¹¹B in the p3/2–p1/2 shell model with pairing and quadrupole forces, spin 5/2

¹¹B is modelled as three protons and four neutrons outside an inert ⁴He core, in the finite basis of the orbits 0p3/2 and 0p1/2 at ε = 0 and 3 MeV. They interact only through isovector pairing of time-reversed states, with G = 1.5 MeV (so that a J = 0 pair in one orbit gains (j + ½)G), and the force −1.5 MeV·(r₁r₂/b²)² P₂(cos θ₁₂) between distinct nucleons, for oscillator orbitals of length b. Bound E, the lowest of the 16 levels with spin I = 5/2.

After allowing for any numerical error, bounds are rounded outwards (lower ones down, upper ones up). Gaps come from the printed numbers.

Diagonal elements of the interaction V, in MeV:
p3/2–p3/2, J = 0…3: −4.88, −0.38, 1.13, −0.38
p3/2–p1/2, J = 1, 2: −1.88, −0.38 (T = 0) and 1.88, 0.38 (T = 1)
p1/2–p1/2, J = 0, 1: −1.50, 0
Between J = 0 pairs in p3/2, p1/2, V ≈ [−4.88, −4.77; −4.77, −1.50].

Average over all determinants of protons (p3/2)³, neutrons (p3/2)⁴. Pair counts times means of the unrounded V, isospin 0 then 1, are 7.5·(−0.3750) + 13.5·0.1250 for p3/2–p3/2. With Σε = 0, this centroid, taken without regard to spin, is −1.13.

H is the sum over 21 pairs of V + (ε₁ + ε₂)/6, whose lowest eigenvalues, with their (J, T), are at least −7.938 (0, 1), −3.430 (1, 0), −0.376 (3, 0) and −0.069 (2, 1). So E ≥ 21·(−7.938) ≥ −166.70. By Sasaki's bound one pair state holds at most (7 − 1)/2 = 3 pairs, so filling the multiplets gives E ≥ 9·(−7.938) + 9·(−3.430) + 3·(−0.376) ≥ −103.44.

Minimizing ⟨H⟩ over two-body density matrices that obey necessary conditions gives a lower bound. Coupled to good angular momentum, the matrix has 15 entries, with ⟨I²⟩ = 35/4 (which fixes the spin only on average) and ⟨T²⟩ ≥ 3/4. D, Q and G require ⟨O†O⟩ ≥ 0 for O = aa, a†a† and a†a, and T1 and T2 require ⟨O†O + OO†⟩ ≥ 0 for a†a†a† and a†a†a, in blocks labelled by the rank and isospin of O. Where a row's optimum clearly violates a block not yet imposed, one is named.
conditions | blocks, largest size | E ≥ | gap | violated eigenvalue | time
D | 6, 3 | −83.42 | 969% | G(1, 0): −3.1 | 20 ms
DQ | 12, 3 | −37.83 | 416% | G(1, 0): −1.4 | 20 ms
DG | 14, 4 | −12.50 | 109% | Q(1, 0): −0.14 | 20 ms
DQG | 20, 4 | −11.48 | 97% | T2(3/2, 1/2): −0.18 | 30 ms
+T1 | 27, 5 | −10.13 | 80% | T2(3/2, 1/2): −0.18 | 40 ms
+T2 | 36, 17 | −7.45 | 48% | – | 70 ms
From above, diagonalization (27 states, 20 ms) gives −3.50. So −7.45 ≤ E ≤ −3.50 MeV, with the lower bound from the +T2 row, whose own certificate isn't printed. Gaps to that upper bound are shares of 8.25 MeV, the depth of V's lowest eigenvalue.

In the trial state, the DQG certificate's squares make up its gap of 7.98 MeV (G 86%, Q 14%). Of its 8 G blocks, these matter most. Listed, from unrounded values, are the lowest eigenvalue at the DQ optimum, the MeV lost if the block is dropped, its squares' value in the trial state, and the main transitions in its leading square.
block | eigenvalue | loss | value | transitions
(1, 0) | −1.42 | 7.6 | 2.37 | 61% p1/2→p3/2, 31% p3/2→p1/2, 5% p1/2→p1/2
(2, 0) | −0.59 | 1.7 | 1.86 | 62% p1/2→p3/2, 38% p3/2→p1/2
(1, 1) | −0.40 | 0.37 | 2.65 | 62% p3/2→p3/2, 27% p1/2→p3/2, 11% p3/2→p1/2

The orbits' occupations (uncertified), and the number of pairs in the fullest J = 0 isotriplet:
optimum | p3/2 | p1/2 | pairs
DQ | 4.89 | 2.11 | 6.36
DQG | 5.13 | 1.87 | 2.80
+T1 | 5.35 | 1.65 | 2.76
+T2 | 5.68 | 1.32 | 2.19
diagonalization | 5.09 | 1.91 | 1.72

The lowest level of each of these spins, with the same H, has these two lower bounds and upper bound:
I | DQG | +T2 | E ≤
1/2 | −16.53 | −13.35 | −8.14
3/2 | −14.84 | −11.63 | −9.05
5/2 | −11.48 | −7.45 | −3.50
7/2 | −6.33 | −0.63 | 1.02
9/2 | 2.26 | 9.31 | 9.85
These figures can't order I = 1/2 against I = 3/2. Above the I = 3/2 level, I = 5/2 lies at 1.60 to 8.13, I = 7/2 lies at 8.42 to 12.65 and I = 9/2 lies at 18.36 to 21.48 MeV. A mixture of the I = 3/2 and 7/2 trial states has the same ⟨I²⟩ as I = 5/2 and an energy of at most −4.85, so no further positivity condition could lift that spin's bound above that energy.